Electron capture from hydrogen (n = 3) into C⁵⁺ (n = 13)

An electron in ℝ³ has H = −½Δ − 6/r_A − 1/r_B in atomic units, with A and B fixed R apart. In ξ = (r_A+r_B)/R and η = (r_B−r_A)/R, the level 13nσ of CH⁶⁺ has axial angular momentum m = 0, 2 nodes in ξ and 10 nodes in η, and 14oσ has one more in η (the names are those of the united atom). How close do their energies E come for 60 ≤ R ≤ 100?

Bounds are rounded outwards (lower ones down, upper ones up). Percentages and the tables' bounds on the gap come from the printed numbers.

A's n = 13 parabolic state with n₁ = 2, n₂ = 10 has E ≈ −18/169 − 1/R − 26/R² − 507/R³, and B's n = 3 state with n₂ = 0 has E ≈ −1/18 − 6/R + 54/R² − 432/R³. To order 1/R these uncertified curves meet at 5/(155/3042) = 98.1, and with all their terms at 77.7. Their combinations have 10 + 0 = 10 or 11 nodes in η.

With E = −2p²/R², 2r_Ar_B(H−E) is the sum of X = −∂(ξ²−1)∂ + p²(ξ²−1) − 7Rξ on ξ > 1 and Y = −∂(1−η²)∂ + p²(1−η²) − 5Rη on |η| < 1. Both levels use X's third eigenvalue α, with Y's eleventh or twelfth β. Those never coincide, so 13nσ and 14oσ can't cross. As α + β grows with p and vanishes at a level, the level is above a trial energy exactly when α + β > 0 there. On Laguerre and Legendre series, X and Y are diagonal plus a sum of squares. Dropping the squares beyond a cut gives exact floors under α and β, and zeroing the coefficients beyond it gives ceilings.
At R = 77.871 and p = 19.468, 13nσ has α ≤ −414.876 and β ≤ 414.871, so α + β ≤ −0.005, and 14oσ has α ≥ −414.877 and β ≥ 414.897, so α + β ≥ 0.02. In Y, 379.0(1−η²) − 389.4η crests at η = −0.51 with the value 479.0, 64.1 above 13nσ's β ≈ 414.9, so the electron has to tunnel from B to A.

At 77.871, cuts at N Laguerre and L Legendre terms give:
N | L | 13nσ | 14oσ | apart by at least | time
4 | 24 | [−0.196, −0.123] | [−0.183, −0.114] | overlap | 20 ms
5 | 27 | [−0.146, −0.124] | [−0.128, −0.121] | overlap | 20 ms
5 | 30 | [−0.1274, −0.1248] | [−0.1273, −0.1244] | overlap | 30 ms
6 | 33 | [−0.125078, −0.124996] | [−0.125062, −0.124981] | overlap | 30 ms
7 | 36 | [−0.1250073, −0.1250059] | [−0.1249954, −0.1249940] | 0.0000105 | 30 ms
8 | 39 | [−0.1250062, −0.1250061] | [−0.1249943, −0.1249942] | 0.0000118 | 30 ms

From 60 to 100 the two trade places. The last column has each one's probability (uncertified) of being on B's side of the crest in Y's potential.
R | 13nσ | 14oσ | gap ≤ | on B
60 | [−0.1435, −0.1434] | [−0.1343, −0.1342] | 0.0093 | >0.99, 0.04
77.83 | [−0.125036, −0.125035] | [−0.125013, −0.125012] | 2.4×10⁻⁵ | 0.93, 0.07
77.86 | [−0.125014, −0.125013] | [−0.125000, −0.124999] | 1.5×10⁻⁵ | 0.71, 0.29
77.871 | [−0.12500614, −0.12500613] | [−0.12499421, −0.12499420] | 1.20×10⁻⁵ | 0.51, 0.49
77.89 | [−0.124997, −0.124996] | [−0.124982, −0.124981] | 1.6×10⁻⁵ | 0.20, 0.80
77.91 | [−0.124989, −0.124988] | [−0.124967, −0.124966] | 2.3×10⁻⁵ | 0.08, 0.92
100 | [−0.1197, −0.1196] | [−0.1108, −0.1107] | 0.0090 | <0.01, >0.99

A table says nothing between its rows, but the product RE falls as R grows, by the virial theorem. So on a stretch [x, y] the gap is at least (y × 14oσ's floor at y − x × 13nσ's ceiling at x)/y. For instance,
on [93.1, 100], (93.1×0.1209 − 100×0.1108)/100 ≥ 0.00175;
on [88.4, 93.1], (88.4×0.122 − 93.1×0.1146)/93.1 ≥ 0.00124;
on [85.2, 88.4], (85.2×0.1228 − 88.4×0.1174)/88.4 ≥ 0.000954;
on [77.8739, 77.8777], (77.8739×0.1250044 − 77.8777×0.1249902)/77.8777 ≥ 8.10×10⁻⁶;
on [77.8702, 77.8739], (77.8702×0.1250066 − 77.8739×0.1249926)/77.8739 ≥ 8.06×10⁻⁶;
on [77.8664, 77.8702], (77.8664×0.1250089 − 77.8702×0.1249947)/77.8702 ≥ 8.09×10⁻⁶;
on [61.3, 66.2], (61.3×0.1418 − 66.2×0.1301)/66.2 ≥ 0.00120;
on [60, 61.3], (60×0.1434 − 61.3×0.1333)/61.3 ≥ 0.00705.
50 stretches prove a gap of at least 7.00×10⁻⁶, 77 stretches (2.7 s) prove 1.10×10⁻⁵, and 123 stretches (5.0 s) prove 1.17×10⁻⁵. So the least gap is in [1.17×10⁻⁵, 1.20×10⁻⁵], which fixes it to 2.6%; its top end is 0.022% of hydrogen's n = 3 binding energy.

The slopes of the two series differ by 5/R² − 160/R³ − 225/R⁴ = 0.000479 at R = 77.9. With that, Landau–Zener theory (no bound) gives even odds of capture in one passage at the radial speed π(1.20×10⁻⁵)²/(2 ln 2 × 0.000479) = 6.8×10⁻⁷.